Temple's inequality for a cosine potential between two walls

(a) A particle on 0 < θ < π, with ψ = 0 at both ends, has H = −d²/dθ² + V with V = −4 cos θ + 4 cos 2θ (ħ²/2m = 1). E₀ is its lowest energy. Enclose E₀ from the mean and variance of H in simple states, with a proved bound on the next level.
(b) As in (a), with V = −6 cos θ + 4 cos 2θ.

Bounds are rounded outwards (lower ones down, upper ones up). Gaps and percentages come from the rounded numbers as printed.

(a) Writing ψ = f(θ) sin θ turns H into −∇² + V on f, where ∇²f = f″ + 2f′ cot θ, with weight sin²θ, and V gains the constant 1. With c = cos θ ∈ [−1, 1] and the constant 1 included, V = 8c² − 4c − 3.

Let E₁ be the next level. Without V, level n is n(n + 2). Since
  V + 7/2 = 8c² − 4c + 1/2 = 8(c − 1/4)² ≥ 0
min–max gives E₁ ≥ 3 − 7/2 = −1/2.

If E₁ ≥ ρ, then (H − E₀)(H − ρ) ≥ 0, so a state of mean energy η < ρ and variance σ² gives Temple's bounds η − σ²/(ρ − η) ≤ E₀ ≤ η. Take ρ = −1/2.

For f = 1 + c, (H + 2)f = 8c³ + 4c² − 2c − 1. Averaging over the normalized measure, ⟨cⁿ⁺²⟩/⟨cⁿ⟩ = (n + 1)/(n + 4) and odd moments vanish, so ⟨c²⟩ = 1/4, ⟨c⁴⟩ = 1/8 and ⟨c⁶⟩ = 5/64. Then
  ‖f‖² = ⟨c² + 2c + 1⟩ = 1/4 + 1 = 5/4
  (f, (H + 2)f) = ⟨8c⁴ + 12c³ + 2c² − 3c − 1⟩ = 1 + 1/2 − 1 = 1/2
  ‖(H + 2)f‖² = ⟨64c⁶ + 64c⁵ − 16c⁴ − 32c³ − 4c² + 4c + 1⟩ = 5 − 2 − 1 + 1 = 3
so η = −2 + (1/2)/(5/4) = −8/5 and σ² = 3/(5/4) − (2/5)² = 56/25. Thus E₀ ≥ −8/5 − (56/25)/(−1/2 + 8/5) = −40/11 > −3.64.

For f = 1 + c/2 − c²/2, (H + 2)f = −4c⁴ + 6c³ + 5c²/2 − 3c. With ⟨c⁸⟩ = 7/128 as well,
  ‖f‖² = ⟨c⁴/4 − c³/2 − 3c²/4 + c + 1⟩ = 1/32 − 3/16 + 1 = 27/32
  (f, (H + 2)f) = ⟨2c⁶ − 5c⁵ − 9c⁴/4 + 35c³/4 + c² − 3c⟩ = 5/32 − 9/32 + 1/4 = 1/8
  ‖(H + 2)f‖² = ⟨16c⁸ − 48c⁷ + 16c⁶ + 54c⁵ − 119c⁴/4 − 15c³ + 9c²⟩ = 7/8 + 5/4 − 119/32 + 9/4 = 21/32
so η = −2 + (1/8)/(27/32) = −50/27 and σ² = (21/32)/(27/32) − (4/27)² = 551/729. Thus E₀ ≥ −50/27 − (551/729)/(−1/2 + 50/27) = −176/73 > −2.42.

So −2.42 ≤ E₀ ≤ −1.85, a gap of 22% of the zero-point energy (2.61). Numerically (uncertified) E₀ ≈ −1.893. On the same scale the lower bounds −3.64 and −2.42 miss it by 67% and 20%, and the upper bounds −1.60 and −1.85 by 11% and 1.6%. Weinstein's η − σ, which is first order in σ, gives only E₀ ≥ −2.73 for the last state.

(b) With c = cos θ ∈ [−1, 1] and the constant 1 included, V = 8c² − 6c − 3.

Without V, level n is n(n + 2). Since
  V + 33/8 = 8c² − 6c + 9/8 = 8(c − 3/8)² ≥ 0
min–max gives E₁ ≥ 3 − 33/8 = −9/8.

Take ρ = −9/8.

For f = 1 + c, (H + 2)f = 8c³ + 2c² − 4c − 1. Averaging over the normalized measure, ⟨cⁿ⁺²⟩/⟨cⁿ⟩ = (n + 1)/(n + 4) and odd moments vanish, so ⟨c²⟩ = 1/4, ⟨c⁴⟩ = 1/8 and ⟨c⁶⟩ = 5/64. Then
  ‖f‖² = ⟨c² + 2c + 1⟩ = 1/4 + 1 = 5/4
  (f, (H + 2)f) = ⟨8c⁴ + 10c³ − 2c² − 5c − 1⟩ = 1 − 1/2 − 1 = −1/2
  ‖(H + 2)f‖² = ⟨64c⁶ + 32c⁵ − 60c⁴ − 32c³ + 12c² + 8c + 1⟩ = 5 − 15/2 + 3 + 1 = 3/2
so η = −2 + (−1/2)/(5/4) = −12/5 and σ² = (3/2)/(5/4) − (2/5)² = 26/25. Thus E₀ ≥ −12/5 − (26/25)/(−9/8 + 12/5) = −164/51 > −3.22.

So −3.22 ≤ E₀ ≤ −2.40, a gap of 31% of the zero-point energy (2.64). Numerically (uncertified) E₀ ≈ −2.488. On the same scale the lower bound misses it by 28%, and the upper by 3.3%. Weinstein's η − σ, which is first order in σ, gives only E₀ ≥ −3.42 for this state.